When does a Dirac level dive? Critical couplings of an exponential charge

In the continuum in three dimensions (ħ = c = 1, unit mass), the radial Dirac equations are G′ + κG/r = (1 + E − V)F and F′ − κF/r = (1 − E + V)G. Here V = −ζf, with f = (1 − (1 + 22r)e^(−44r))/r. For κ = −1, 1 and −2, bound the ζ at which the lowest level reaches the lower continuum, E = −1. Errors are relative to that ζ.

Bounds are rounded outwards (lower ones down, upper ones up). Errors come from the printed numbers.

At E = −1, eliminating F leaves the form ∫[(G′ + κG/r)²/(ζf) + (2 − ζf)G²] dr, which is positive until the level dives. Completing the square with any y(r) gives ζ ≥ inf L, where L = (2 + y′ − 2κy/r)/((1 + y²)f). Setting the form to zero for a trial G, with averages in G², gives ζ ≤ (1 + √(1 + PK))/P, with P = ⟨f⟩ and K = ⟨(G′/G + κ/r)²/f⟩. From a simple start, and with coefficients from convex optimization, each step adds the term that does best and can be rounded and proved in interval arithmetic, with near ties going to the shorter formula. A few of the others, picked by rank, are compared with it, using unrounded and uncertified optima. The tables give L at a few radii, the lower bound's error, and the time to round and prove it. Errors are measured from the middle of a validated node count's interval.

Take κ = −1.
1. With y = 0.9, L = (2 + 1.8/r)/(1.81f) ≥ 1.14, tightest at r ≈ 0.11.
2. Adding 1/(0.2 + r) removes 91% of the error. That gain would be 92% as large with r/√(0.04 + r²) and 51% with ln(1 + 2r). With y = 1.96 − 0.378/(0.2 + r), y′ + 2y/r = 3.92/r − 1.89(2 + 5r)/(r(1 + 5r)²) and L ≥ 1.398, tightest at r ≈ 0.068 and 0.45.
3. Adding r/(0.25 + r²) removes 76% of the error. That gain would be 87% as large with e^(−5r) and 22% with e^(−2r). With y = 2.5 − 0.5/(0.2 + r) − 0.343r/(0.25 + r²), y′ + 2y/r = 5/r − 2.5(2 + 5r)/(r(1 + 5r)²) − 1.372(3 + 4r²)/(1 + 4r²)² and L ≥ 1.4183, tightest at r ≈ 0.075 and 0.29.
4. Adding r/(0.005 + r) removes 35% of the error. That gain would be 101% as large with r/√(0.0004 + r²) (a longer formula, which leaves nearly the same error) and 37% with ln(1 + 2r). With y = 2.65 − 0.527/(0.2 + r) − 0.41r/(0.25 + r²) − 0.0397r/(0.005 + r), y′ + 2y/r = 5.3/r − 2.635(2 + 5r)/(r(1 + 5r)²) − 1.64(3 + 4r²)/(1 + 4r²)² − 7.94(3 + 400r)/(1 + 200r)² and L ≥ 1.4205, tightest at r ≈ 0.066, 0.26 and 0.97.
A node count gives 1.42460 < ζ < 1.42461.
step | L(0.02) | L(0.067) | L(0.16) | L(0.37) | L(1) | error | time
1 | 2.52 | 1.23 | 1.18 | 1.40 | 2.10 | 20% | 10 ms
2 | 1.595 | 1.399 | 1.432 | 1.404 | 1.498 | 1.9% | 70 ms
3 | 1.4782 | 1.4189 | 1.4246 | 1.4209 | 1.4348 | 0.44% | 0.2 s
4 | 1.4352 | 1.4206 | 1.4256 | 1.4256 | 1.4210 | 0.29% | 0.5 s
G = r e^(−7.5r) has P = 1366530/205379 ≈ 6.65370 and K = ⟨7.5²/f⟩ ≈ 11.3962, so ζ ≤ 1.468 (3.0%). G = r² e^(−12r^(1/3)) has P ≈ 5.61206 and K = ⟨(1/r − 4/r^(2/3))²/f⟩ ≈ 8.62402, so ζ ≤ 1.4306 (0.42%).

Take κ = 1.
1. With y = −0.9, L = (2 + 1.8/r)/(1.81f) ≥ 1.14, tightest at r ≈ 0.11.
2. Adding 1/√r removes 88% of the error. That gain would be 96% as large with 1/(0.02 + r). With y = 0.6 − 0.508/√r, y′ − 2y/r = −1.2/r + 1.27/r^(3/2) and L ≥ 1.542, tightest at r ≈ 0.072 and 0.37.
3. Adding 1/(0.05 + r) removes 72% of the error. That gain would be 85% as large with r/(0.0025 + r²). With y = 1.5 − 1.55/√r + 0.358/(0.05 + r), y′ − 2y/r = −3/r + 3.875/r^(3/2) − 14.32(1 + 30r)/(r(1 + 20r)²) and L ≥ 1.583, tightest at r ≈ 0.11 and 0.51.
A node count gives 1.59880 < ζ < 1.59881.
step | L(0.02) | L(0.058) | L(0.13) | L(0.29) | L(0.9) | error | time
1 | 2.52 | 1.29 | 1.15 | 1.31 | 1.99 | 29% | 10 ms
2 | 1.951 | 1.553 | 1.581 | 1.555 | 1.931 | 3.6% | 50 ms
3 | 1.592 | 1.607 | 1.586 | 1.602 | 1.675 | 0.99% | 0.2 s
G = r² e^(−11r) has P = 1298/243 ≈ 5.34156 and K = ⟨(3/r − 11)²/f⟩ ≈ 12.1496, so ζ ≤ 1.71 (7.0%). G = r³ e^(−16r^(1/3)) has P ≈ 4.58031 and K = ⟨(4/r − 16/(3r^(2/3)))²/f⟩ ≈ 8.63402, so ζ ≤ 1.6086 (0.61%).

Take κ = −2.
1. With y = 0.9, L = (2 + 3.6/r)/(1.81f) ≥ 2.15, tightest at r ≈ 0.13.
2. Adding r/(0.2 + r) removes 88% of the error. That gain would be 99% as large with ln(1 + 50r). With y = 0.2 + 1.63r/(0.2 + r), y′ + 4y/r = 0.8/r + 40.75(1 + 4r)/(1 + 5r)² and L ≥ 2.37, tightest at r ≈ 0.099 and 0.48.
3. Adding r e^(−10r) removes 75% of the error. That gain would be 96% as large with r/√(0.01 + r²). The constant drops out. With y = 1.86r/(0.2 + r) + 2.64r e^(−10r), y′ + 4y/r = 46.5(1 + 4r)/(1 + 5r)² + 13.2(1 − 2r)e^(−10r) and L ≥ 2.3933, tightest at r ≈ 0.098 and 0.33.
A node count gives 2.40110 < ζ < 2.40111.
step | L(0.04) | L(0.089) | L(0.17) | L(0.35) | L(0.9) | error | time
1 | 3.01 | 2.22 | 2.18 | 2.38 | 2.98 | 10% | 10 ms
2 | 2.652 | 2.373 | 2.396 | 2.381 | 2.439 | 1.3% | 60 ms
3 | 2.4578 | 2.3940 | 2.3988 | 2.3935 | 2.4610 | 0.33% | 90 ms
G = r² e^(−13r) has P ≈ 6.22076 and K = ⟨13²/f⟩ ≈ 32.7752, so ζ ≤ 2.462 (2.5%). G = r^(7/2) e^(−20r^(1/3)) has P ≈ 5.67877 and K = ⟨(1.5/r − 20/(3r^(2/3)))²/f⟩ ≈ 28.0858, so ζ ≤ 2.4070 (0.25%).

The local and trial bounds alone prove that κ = −1 dives before κ = 1, and prove that κ = 1 dives before κ = −2. With ζ = Z/137, they put the critical charge for κ = −1 between 194.6 and 196.0.